A lower bound worked in full for KCCH, (4e, 4o)

The model geometry is linear, with these bond lengths in Å: K–C1 2.58; C1–C2 1.24; C2–H 1.08. H is the Coulomb Hamiltonian of 4 electrons in the 4 natural orbitals of a ¹A₁ CASSCF/def2-SVP solution, with 14 inner orbitals (10 a₁, 2 b₁, 2 b₂) kept full.

Orbitals (C2v labels; main atomic weights):
1 (b₁), 2 (b₂): π(C1–C2); C2 2p 54%, C1 2p 46%
3 (b₁), 4 (b₂): π*(C1–C2); C1 2p 54%, C2 2p 46%

With E_pq = Σ_σ a†_pσ a_qσ, and leaving out the constant energy of the nuclei and inner orbitals, H = Σ h_pq E_pq + ½ Σ (pq|rs)(E_pq E_rs − δ_qr E_ps). The integrals below, rounded to whole millihartrees (mEh), define this finite model, whose lower bounds say nothing about the continuum. Those not related to them by permutation symmetry are zero.
h₁₁ = −1558, h₂₂ = −1558, h₃₃ = −1245, h₄₄ = −1245, h₁₃ = 39, h₂₄ = 39
(11|11) = 458, (22|22) = 458, (33|33) = 503, (44|44) = 503, (11|22) = 421, (11|33) = 467, (11|44) = 433, (22|33) = 433, (22|44) = 467, (33|44) = 463
(12|12) = 19, (13|13) = 132, (14|14) = 13, (23|23) = 13, (24|24) = 132, (34|34) = 20
(11|13) = −14, (11|24) = −12, (12|14) = −1, (12|23) = −1, (12|34) = 17, (13|22) = −12, (13|24) = 106, (13|33) = −6, (13|44) = −6, (14|23) = 13, (22|24) = −14, (24|33) = −6, (24|44) = −6

Enclose its lowest singlet energy E by a trial state and a certificate short enough to check.

Energy bounds are rounded outwards (lower ones down, upper ones up), and floors on eigenvalues and the certificate's constant are rounded down. Gaps come from the printed energies.

The determinant Φ with occupations |2200⟩ has E₀ = 2h₁₁ + 2h₂₂ + (11|11) + (22|22) + 4(11|22) − 2(12|12) = −3670. These orthogonal functions have its spin:
E₃₁E₄₂Φ, with squared norm 4 and coupling to Φ 4(13|24) − 2(14|23) = 398
E₃₁²Φ/2, with coupling to Φ (13|13) = 132, lies −2h₁₁ + 2h₃₃ − (11|11) + (33|33) − 4(11|22) + 4(22|33) + 2(12|12) − 2(23|23) = 731 above it
E₄₂²Φ/2, with coupling to Φ (24|24) = 132
E₃₁²E₄₂²Φ/4, with coupling to Φ 0
On Φ and these, H − E₀ has the lower triangle [0; 398, 3918; 132, 390, 731; 132, 390, 0, 731; 0, 398, 132, 132, 1508]. The coefficients 1, −0.07, −0.14, −0.14, 0.04 give E ≤ −3670 − 69.2714/1.0604 ≤ −3735.32. Full CI, which is numerically exact, gives E ≤ −3737.302, so the correlation energy E₀ − E is 67.302 mEh.

On 4 electrons, H is a sum over pairs of K = (h + h′)/3 + v, where h and h′ act on the pair's two electrons and v is their repulsion. A singlet has on average 3 singlet and 3 triplet pairs. Each costs at least K's lowest eigenvalue for its spin (the D condition). The normalized pair 11 has 2×(−1558)/3 + 458 = −580.7, and 12 has (−1558 − 1558)/3 + 421 ± 19. Here are K's blocks, as rounded lower triangles, each with a floor on its eigenvalues that was proved by exact elimination.
Singlet 11, 13, 22, 24, 33, 44: [−580.7; −1.4, −335.3; 19.0, −1.4, −580.7; −1.4, 30.0, −1.4, −335.3; 132.0, 9.9, 13.0, 0, −327.0; 13.0, 0, 132.0, 9.9, 20.0, −327.0] ≥ −647.0
Singlet 12, 14, 23, 34: [−598.7; 0, −488.3; 0, 123.0, −488.3; 119.0, 7.0, 7.0, −347.0] ≥ −646.2
Triplet 12, 14, 23, 34: [−636.7; 2.0, −514.3; −2.0, −89.0, −514.3; 93.0, 7.0, −7.0, −387.0] ≥ −667.6
Triplet 13, 24: [−599.3; 4.0, −599.3] ≥ −603.4
So E ≥ −3×647.0 − 3×667.6 = −3943.8, a gap of 307% of the correlation energy.

Holes give the Q condition. The full shell has the Fock elements F₁₁ = −1558 + 458 + 2×421 − 19 + 2×467 − 132 + 2×433 − 13 = 1378, F₂₂ = −1558 + 458 + 2×421 − 19 + 2×433 − 13 + 2×467 − 132 = 1378, F₃₃ = −1245 + 503 + 2×467 − 132 + 2×433 − 13 + 2×463 − 20 = 1819, F₄₄ = −1245 + 503 + 2×433 − 13 + 2×467 − 132 + 2×463 − 20 = 1819, F₁₃ = −16 and F₂₄ = −16, and the energy tr(h + F) = 788. Its 4 holes have −F for h and the same repulsion, and form 3 singlet and 3 triplet pairs.
Singlet 11, 13, 22, 24, 33, 44: [−460.7; −12.3, −466.7; 19.0, −1.4, −460.7; −1.4, 30.0, −12.3, −466.7; 132.0, −0.9, 13.0, 0, −709.7; 13.0, 0, 132.0, −0.9, 20.0, −709.7] ≥ −777.4
Singlet 12, 14, 23, 34: [−478.7; −7.7, −619.7; −7.7, 123.0, −619.7; 119.0, −0.7, −0.7, −729.7] ≥ −777.2
Triplet 12, 14, 23, 34: [−516.7; −5.7, −645.7; 5.7, −89.0, −645.7; 93.0, −0.7, 0.7, −769.7] ≥ −800.3
Triplet 13, 24: [−730.7; 4.0, −730.7] ≥ −734.7
So E ≥ 788 − 3×777.4 − 3×800.3 = −3945.1, a gap of 309%.

Subtracting squares first does better. Let γ_pq = ⟨E_pq⟩ and Γ_pq,rs = Σ_στ ⟨a†_pσ a†_qτ a_sτ a_rσ⟩ = Γ_qp,sr = Γ_rs,pq in a real state, so that ⟨H⟩ = Σ h_pq γ_pq + ½ Σ (pr|qs) Γ_pq,rs. ‖B‖² is ⟨B†B⟩ summed over any spin components, P†_pq = a†_p↑a†_q↓ + a†_q↑a†_p↓ (one term if p = q), and σ_pq = a†_p σ a_q with Pauli's matrices.
s₁ = ‖E₂₄ + 0.95E₁₃ + 0.29E₃₁ + 0.28E₄₂‖² = 0.0841γ₁₁ + 0.0784γ₂₂ + 0.9025γ₃₃ + γ₄₄ + 0.9866Γ₁₃,₃₁ + 1.0784Γ₂₄,₄₂ + 0.551Γ₁₁,₃₃ + 1.112Γ₁₂,₃₄ + 2.0624Γ₁₄,₃₂ + 0.56Γ₂₂,₄₄
s₂ = ‖P†₁₁ + 0.8P†₂₂ + 0.17P†₃₃ + 0.13P†₄₄‖² = 1.6858 − γ₁₁ − 0.64γ₂₂ − 0.0289γ₃₃ − 0.0169γ₄₄ + 0.5Γ₁₁,₁₁ + 0.32Γ₂₂,₂₂ + 0.01445Γ₃₃,₃₃ + 0.00845Γ₄₄,₄₄ + 0.8Γ₁₁,₂₂ + 0.17Γ₁₁,₃₃ + 0.13Γ₁₁,₄₄ + 0.136Γ₂₂,₃₃ + 0.104Γ₂₂,₄₄ + 0.0221Γ₃₃,₄₄
s₃ = ‖P†₁₂ − 0.98P†₁₄‖² = 3.9208 − 1.9604γ₁₁ − γ₂₂ − 0.9604γ₄₄ + 1.96γ₂₄ + Γ₁₂,₁₂ + Γ₁₂,₂₁ + 0.9604Γ₁₄,₁₄ + 0.9604Γ₁₄,₄₁ − 1.96Γ₁₂,₁₄ − 1.96Γ₁₂,₄₁
s₄ = ‖P†₂₂ − 0.23P†₂₄ + 0.18P†₄₄‖² = 1.1382 − 1.0529γ₂₂ − 0.0853γ₄₄ + 0.5428γ₂₄ + 0.5Γ₂₂,₂₂ + 0.0529Γ₂₄,₂₄ + 0.0529Γ₂₄,₄₂ + 0.0162Γ₄₄,₄₄ − 0.46Γ₂₂,₂₄ + 0.18Γ₂₂,₄₄ − 0.0828Γ₂₄,₄₄
s₅ = ‖E₂₃ + 0.95E₁₄‖² = γ₃₃ + 0.9025γ₄₄ + 0.9025Γ₁₄,₄₁ + Γ₂₃,₃₂ + 1.9Γ₁₃,₄₂
s₆ = ‖σ₁₃ + 0.99σ₂₄ − 0.21σ₃₁ − 0.2σ₄₂‖² = 0.1323γ₁₁ + 0.12γ₂₂ + 3γ₃₃ + 2.9403γ₄₄ − 2.0882Γ₁₃,₁₃ − 1.0441Γ₁₃,₃₁ − 2.0402Γ₂₄,₂₄ − 1.0201Γ₂₄,₄₂ + 1.26Γ₁₁,₃₃ + 0.8158Γ₁₂,₃₄ + 1.6316Γ₁₂,₄₃ − 4.128Γ₁₄,₂₃ − 2.064Γ₁₄,₃₂ + 1.188Γ₂₂,₄₄
s₇ = ‖E₁₃ − 0.96E₂₄ + 0.03E₄₂ − 0.01E₃₁‖² = 0.0001γ₁₁ + 0.0009γ₂₂ + γ₃₃ + 0.9216γ₄₄ + 1.0001Γ₁₃,₃₁ + 0.9225Γ₂₄,₄₂ − 0.02Γ₁₁,₃₃ + 0.0792Γ₁₂,₃₄ − 1.9206Γ₁₄,₃₂ − 0.0576Γ₂₂,₄₄
s₈ = ‖E₂₁ − 0.95E₁₂ + 0.9E₄₃ − 0.9E₃₄‖² = γ₁₁ + 0.9025γ₂₂ + 0.81γ₃₃ + 0.81γ₄₄ + 1.9025Γ₁₂,₂₁ + 1.62Γ₃₄,₄₃ − 1.9Γ₁₁,₂₂ − 3.51Γ₁₃,₂₄ + 3.51Γ₁₄,₂₃ − 1.62Γ₃₃,₄₄
s₉ = ‖E₁₂ + E₂₁ + 0.96E₃₄ + 0.91E₄₃‖² = γ₁₁ + γ₂₂ + 0.8281γ₃₃ + 0.9216γ₄₄ + 2Γ₁₂,₂₁ + 1.7497Γ₃₄,₄₃ + 2Γ₁₁,₂₂ + 3.74Γ₁₃,₂₄ + 3.74Γ₁₄,₂₃ + 1.7472Γ₃₃,₄₄
s₁₀ = ‖P†₂₂ − 0.8P†₁₁ + 0.14P†₄₄ − 0.11P†₃₃‖² = 1.6717 − 0.64γ₁₁ − γ₂₂ − 0.0121γ₃₃ − 0.0196γ₄₄ + 0.32Γ₁₁,₁₁ + 0.5Γ₂₂,₂₂ + 0.00605Γ₃₃,₃₃ + 0.0098Γ₄₄,₄₄ − 0.8Γ₁₁,₂₂ + 0.088Γ₁₁,₃₃ − 0.112Γ₁₁,₄₄ − 0.11Γ₂₂,₃₃ + 0.14Γ₂₂,₄₄ − 0.0154Γ₃₃,₄₄

In ⟨H⟩ − 167.1s₁ − 53s₂ − 2.2s₃ − 20.2s₄ − 42.8s₅ − 12s₆ − 46s₇ − 15s₈ − 4s₉ − 5s₁₀, these coefficients change:
constant: −1.6858×53 − 3.9208×2.2 − 1.1382×20.2 − 1.6717×5 ≥ −129.33
γ₁₁: −1558 − 0.0841×167.1 + 53 + 1.9604×2.2 − 0.1323×12 − 0.0001×46 − 15 − 4 + 0.64×5 ≈ −1532.13
γ₂₂: −1558 − 0.0784×167.1 + 0.64×53 + 2.2 + 1.0529×20.2 − 0.12×12 − 0.0009×46 − 0.9025×15 − 4 + 5 ≈ −1527.73
γ₃₃: −1245 − 0.9025×167.1 + 0.0289×53 − 42.8 − 3×12 − 46 − 0.81×15 − 0.8281×4 + 0.0121×5 ≈ −1534.48
γ₄₄: −1245 − 167.1 + 0.0169×53 + 0.9604×2.2 + 0.0853×20.2 − 0.9025×42.8 − 2.9403×12 − 0.9216×46 − 0.81×15 − 0.9216×4 + 0.0196×5 ≈ −1539.41
γ₂₄: 78 − 1.96×2.2 − 0.5428×20.2 ≈ 62.72
Γ₁₁,₁₁: 229 − 0.5×53 − 0.32×5 = 200.9
Γ₁₂,₁₂: 421 − 2.2 = 418.8
Γ₁₂,₂₁: 19 − 2.2 − 1.9025×15 − 2×4 ≈ −19.74
Γ₁₃,₁₃: 467 + 2.0882×12 ≈ 492.06
Γ₁₃,₃₁: 132 − 0.9866×167.1 + 1.0441×12 − 1.0001×46 ≈ −66.34
Γ₁₄,₁₄: 433 − 0.9604×2.2 ≈ 430.89
Γ₁₄,₄₁: 13 − 0.9604×2.2 − 0.9025×42.8 ≈ −27.74
Γ₂₂,₂₂: 229 − 0.32×53 − 0.5×20.2 − 0.5×5 = 199.44
Γ₂₃,₃₂: 13 − 42.8 = −29.8
Γ₂₄,₂₄: 467 − 0.0529×20.2 + 2.0402×12 ≈ 490.41
Γ₂₄,₄₂: 132 − 1.0784×167.1 − 0.0529×20.2 + 1.0201×12 − 0.9225×46 ≈ −79.46
Γ₃₃,₃₃: 251.5 − 0.01445×53 − 0.00605×5 ≈ 250.7
Γ₃₄,₄₃: 20 − 1.62×15 − 1.7497×4 ≈ −11.3
Γ₄₄,₄₄: 251.5 − 0.00845×53 − 0.0162×20.2 − 0.0098×5 ≈ 250.68
Γ₁₁,₂₂: 19 − 0.8×53 + 1.9×15 − 2×4 + 0.8×5 = 1.1
Γ₁₁,₃₃: 132 − 0.551×167.1 − 0.17×53 − 1.26×12 + 0.02×46 − 0.088×5 ≈ 16.28
Γ₁₁,₄₄: 13 − 0.13×53 + 0.112×5 = 6.67
Γ₁₂,₁₄: −24 + 1.96×2.2 ≈ −19.69
Γ₁₂,₃₄: 212 − 1.112×167.1 − 0.8158×12 − 0.0792×46 ≈ 12.75
Γ₁₂,₄₁: −2 + 1.96×2.2 ≈ 2.31
Γ₁₂,₄₃: 26 − 1.6316×12 ≈ 6.42
Γ₁₃,₂₄: 34 + 3.51×15 − 3.74×4 = 71.69
Γ₁₃,₄₂: 26 − 1.9×42.8 = −55.32
Γ₁₄,₂₃: 34 + 4.128×12 − 3.51×15 − 3.74×4 ≈ 15.93
Γ₁₄,₃₂: 212 − 2.0624×167.1 + 2.064×12 + 1.9206×46 ≈ −19.51
Γ₂₂,₂₄: −28 + 0.46×20.2 ≈ −18.71
Γ₂₂,₃₃: 13 − 0.136×53 + 0.11×5 ≈ 6.34
Γ₂₂,₄₄: 132 − 0.56×167.1 − 0.104×53 − 0.18×20.2 − 1.188×12 + 0.0576×46 − 0.14×5 ≈ 16.97
Γ₂₄,₄₄: −12 + 0.0828×20.2 ≈ −10.33
Γ₃₃,₄₄: 20 − 0.0221×53 + 1.62×15 − 1.7472×4 + 0.0154×5 ≈ 36.22
Sharing each, unrounded, among its equal moments gives new integrals, and a new K.
Singlet 11, 13, 22, 24, 33, 44: [−619.62; −1.41, −596.48; 1.10, −1.41, −619.61; −1.41, 8.19, 1.56, −611.43; 16.28, 9.90, 6.34, 0, −521.58; 6.67, 0, 16.97, 7.48, 36.22, −524.92] ≥ −622.86
Singlet 12, 14, 23, 34: [−620.89; 1.77, −620.70; 0, −1.79, −617.54; 9.59, 7.00, 4.45, −572.93] ≥ −622.89
Triplet 12, 14, 23, 34: [−581.42; −0.55, −565.22; −2.00, 17.72, −557.94; 3.17, 7.00, −4.45, −550.33] ≥ −581.85
Triplet 13, 24: [−463.81; 63.51, −452.50] ≥ −521.92
So E ≥ −129.33 − 3×622.89 − 3×581.85 = −3743.55, a gap of 9.3%, and with the short trial state −3743.55 ≤ E ≤ −3735.32.

What each square buys, with the weights optimized afresh each time:
square | E ≥ with those up to it | E ≥ with all but it
s₁ | −3782.2 | −3922.7
s₂ | −3759.0 | −3759.9
s₃ | −3755.8 | −3745.0
s₄ | −3753.5 | −3748.1
s₅ | −3752.0 | −3748.5
s₆ | −3749.7 | −3748.1
s₇ | −3749.1 | −3748.3
s₈ | −3745.9 | −3748.6
s₉ | −3743.2 | −3745.9
s₁₀ | −3743.1 | −3743.2

A semidefinite program over all squares of aa, a†a† and a†a (DQG) certifies −3739.49 (a gap of 3.3%, in 0.02 s). Adding T1 and T2′, the sums of two squares of cubic operators whose three-electron terms cancel, gives −3737.947 (a gap of 0.96%, in 0.04 s).